Order of two Bloch levels at X in a simple cubic lattice with space group P23

A particle in the infinite continuum has H = −∇² + V, with

V = 0.6 C₁ + 0.1 C₂ + 0.1 C₃
C₁ = sin x sin y sin z
C₂ = cos 2x + cos 2y + cos 2z
C₃ = cos(2x + y) + cos(2x − y) + cyclic

Lengths are in units of a/2π and energies of (2πħ/a)²/2m, for a cube of side a. Reciprocal vectors G = (h, j, l) have integer entries, and |G|² = h² + j² + l².

At Bloch vector k = (1/2, 0, 0), sector A is even under (x, y, z) → (−x, −y, z) and (−x, y, −z). Sector B is odd under (−x, −y, z) and (−x, y, −z). Bound their lowest levels, E_A and E_B, and Δ = E_B − E_A. “+ cyclic” adds the two images, under x → y → z → x, of all the terms before it in its sum.

Bounds are rounded outwards (lower ones down, upper ones up), and each term in a sum's upper bound is rounded up. Percentages and bounds on Δ come from the printed numbers.

Term by term V ≥ −(0.6×1 + 0.1×3 + 0.1×6) = −1.5, and subdividing the cell proves V ≥ v = −0.953.

Sector A has symmetrized waves of kinetic energy 0.25, 1.25, 1.25, …, of which eleven are needed.

function | kinetic energy t | mean square
f₁ = cos(x/2) | 0.25 | 1/2
f₂ = cos(3x/2) | 2.25 | 1/2
f₃ = sin(x/2) sin y sin z | 2.25 | 1/8
f₄ = cos(3x/2) cos y | 3.25 | 1/4
f₅ = sin(3x/2) sin y sin z | 4.25 | 1/8
f₆ = cos(x/2) cos 2y | 4.25 | 1/4
f₇ = cos(x/2) cos 2z | 4.25 | 1/4
f₈ = cos(x/2) cos 2y cos z | 5.25 | 1/8
f₉ = cos(5x/2) | 6.25 | 1/2
f₁₀ = cos(3x/2) cos 2z | 6.25 | 1/4
f₁₁ = cos(5x/2) cos y | 7.25 | 1/4

C₁f₁ = (1/2) f₃ + (1/2) f₅
C₂f₁ = (1/2) f₂ + f₆ + f₇ + (1/2) f₉
C₃f₁ = f₄ + f₇ + 2 f₈ + f₁₀ + f₁₁
Vf₁ = 0.05 f₂ + 0.3 f₃ + 0.1 f₄ + 0.3 f₅ + 0.1 f₆ + 0.2 f₇ + 0.2 f₈ + 0.05 f₉ + 0.1 f₁₀ + 0.1 f₁₁

So f₁ has energy θ = 0.25, and squared couplings (after normalization) w₂ = 0.05² = 0.0025, w₃ = 0.3²/4 = 0.0225, w₄ = 0.1²/2 = 0.005, w₅ = 0.3²/4 = 0.0225, w₆ = 0.1²/2 = 0.005, w₇ = 0.2²/2 = 0.02, w₈ = 0.2²/4 = 0.01, w₉ = 0.05² = 0.0025, w₁₀ = 0.1²/2 = 0.005 and w₁₁ = 0.1²/2 = 0.005. Orthogonal to f₁, H ≥ t + v ≥ 1.25 − 0.953 = 0.297. By the Schur complement, any E below 0.297 with Σ w/(t + v − E) ≤ θ − E is a lower bound. At E = 0.204 the sum is 0.025/1.093 + 0.005/2.093 + 0.0475/3.093 + 0.01/4.093 + 0.0075/5.093 + 0.005/6.093 ≤ 0.0229 + 0.0024 + 0.0154 + 0.0025 + 0.0015 + 0.0009 = 0.0456, and θ − E = 0.046, so E_A ≥ 0.204. Temple's inequality, with variance Σw = 0.1 and the second level at least 0.297, gives 0.25 − 0.1/0.047 ≥ −1.878. V averages −0.05 in f₃, so f₁ + u f₃ has energy (0.25 + 0.15 u + 0.55 u²)/(1 + 0.25 u²), and u = −0.15 gives E_A ≤ 0.239.

Sector B starts at t = 0.25, 1.25, 1.25, …, of which eleven are needed.

function | t | mean square
g₁ = sin(x/2) | 0.25 | 1/2
g₂ = sin(3x/2) | 2.25 | 1/2
g₃ = cos(x/2) sin y sin z | 2.25 | 1/8
g₄ = sin(3x/2) cos y | 3.25 | 1/4
g₅ = cos(3x/2) sin y sin z | 4.25 | 1/8
g₆ = sin(x/2) cos 2y | 4.25 | 1/4
g₇ = sin(x/2) cos 2z | 4.25 | 1/4
g₈ = sin(x/2) cos 2y cos z | 5.25 | 1/8
g₉ = sin(5x/2) | 6.25 | 1/2
g₁₀ = sin(3x/2) cos 2z | 6.25 | 1/4
g₁₁ = sin(5x/2) cos y | 7.25 | 1/4

C₁g₁ = (1/2) g₃ − (1/2) g₅
C₂g₁ = −(1/2) g₂ + g₆ + g₇ + (1/2) g₉
C₃g₁ = −g₄ − g₇ + 2 g₈ + g₁₀ + g₁₁
Vg₁ = −0.05 g₂ + 0.3 g₃ − 0.1 g₄ − 0.3 g₅ + 0.1 g₆ + 0.2 g₈ + 0.05 g₉ + 0.1 g₁₀ + 0.1 g₁₁

Here θ = 0.25, and w₂ = 0.05² = 0.0025, w₃ = 0.3²/4 = 0.0225, w₄ = 0.1²/2 = 0.005, w₅ = 0.3²/4 = 0.0225, w₆ = 0.1²/2 = 0.005, w₈ = 0.2²/4 = 0.01, w₉ = 0.05² = 0.0025, w₁₀ = 0.1²/2 = 0.005 and w₁₁ = 0.1²/2 = 0.005. E must stay below 1.25 − 0.953 = 0.297. At E = 0.21 the sum is 0.025/1.087 + 0.005/2.087 + 0.0275/3.087 + 0.01/4.087 + 0.0075/5.087 + 0.005/6.087 ≤ 0.0230 + 0.0024 + 0.0090 + 0.0025 + 0.0015 + 0.0009 = 0.0393, and θ − E = 0.04, so E_B ≥ 0.21. Temple's inequality, with variance Σw = 0.08, gives 0.25 − 0.08/0.047 ≥ −1.453. V averages −0.15 in g₃, so g₁ + u g₃ has energy (0.25 + 0.15 u + 0.525 u²)/(1 + 0.25 u²), and u = −0.16 gives E_B ≤ 0.238.

So far −0.029 ≤ Δ ≤ 0.034, which leaves the order open. Now let P project on a sector's n functions of least kinetic energy, listed above or not. Ritz's upper bound ignores the rest. Schur's lower bound keeps the couplings to them, but lowers V to −0.953 among them. Aronszajn's lowers W = V + 0.953 ≥ 0 to WP(PWP)⁻¹PW, and also bounds the second level, which Temple's inequality needs.

sector | n | Ritz (upper) | Schur | Aronszajn | Temple | (upper − best lower)/splitting | time
A | 1 | 0.250 | 0.204 | 0.206 | −1.878 | 887% | 5 ms
A | 3 | 0.250 | 0.204 | 0.206 | 0.144 | 887% | 5 ms
A | 8 | 0.236 | 0.213 | 0.214 | 0.163 | 444% | 6 ms
A | 19 | 0.21840 | 0.21750 | 0.21750 | 0.21299 | 18% | 6 ms
A | 45 | 0.217644 | 0.217617 | 0.217617 | 0.217345 | 0.54% | 12 ms
A | 103 | 0.21761934 | 0.21761924 | 0.21761924 | 0.21761756 | 0.0020% | 30 ms
B | 1 | 0.250 | 0.210 | 0.212 | −1.453 | 766% | 4 ms
B | 3 | 0.250 | 0.210 | 0.212 | 0.165 | 766% | 4 ms
B | 8 | 0.235 | 0.219 | 0.220 | 0.181 | 302% | 5 ms
B | 19 | 0.22335 | 0.22246 | 0.22246 | 0.21785 | 18% | 6 ms
B | 45 | 0.222592 | 0.222577 | 0.222578 | 0.222423 | 0.28% | 11 ms
B | 103 | 0.22257887 | 0.22257875 | 0.22257875 | 0.22257672 | 0.0024% | 30 ms

Hence 0.00495941 ≤ Δ ≤ 0.00495963, and A is lower. Among all the levels at this k (uncertified), E_A is band 1 and E_B is band 2.

First-order perturbation theory gives Δ = 0, missing the splitting. Second order gives 0.25 − 0.025/2 − 0.005/3 − 0.0475/4 − 0.01/5 − 0.0075/6 − 0.005/7 ≈ 0.2200 for A, which is provably too high, by about 48% of |Δ|. For B it gives 0.25 − 0.025/2 − 0.005/3 − 0.0275/4 − 0.01/5 − 0.0075/6 − 0.005/7 ≈ 0.2250, which is provably too high, by about 49% of |Δ|.

Against E_A ≈ 0.21762, at n = 8 the Ritz value, 0.23503, is 0.01741 too high and the Schur bound, 0.21344, is 0.00418 too low. The omitted part of the state has mean kinetic energy 4.5 and mean potential −0.17 (uncertified), where the bound assumes −0.953. Giving every omitted function the least of their kinetic energies, 4.25, makes the Schur bound 0.21102, which multiplies its error by 1.6. Using the floor −1.5 instead makes the Schur bound 0.20917, which multiplies its error by 2.0.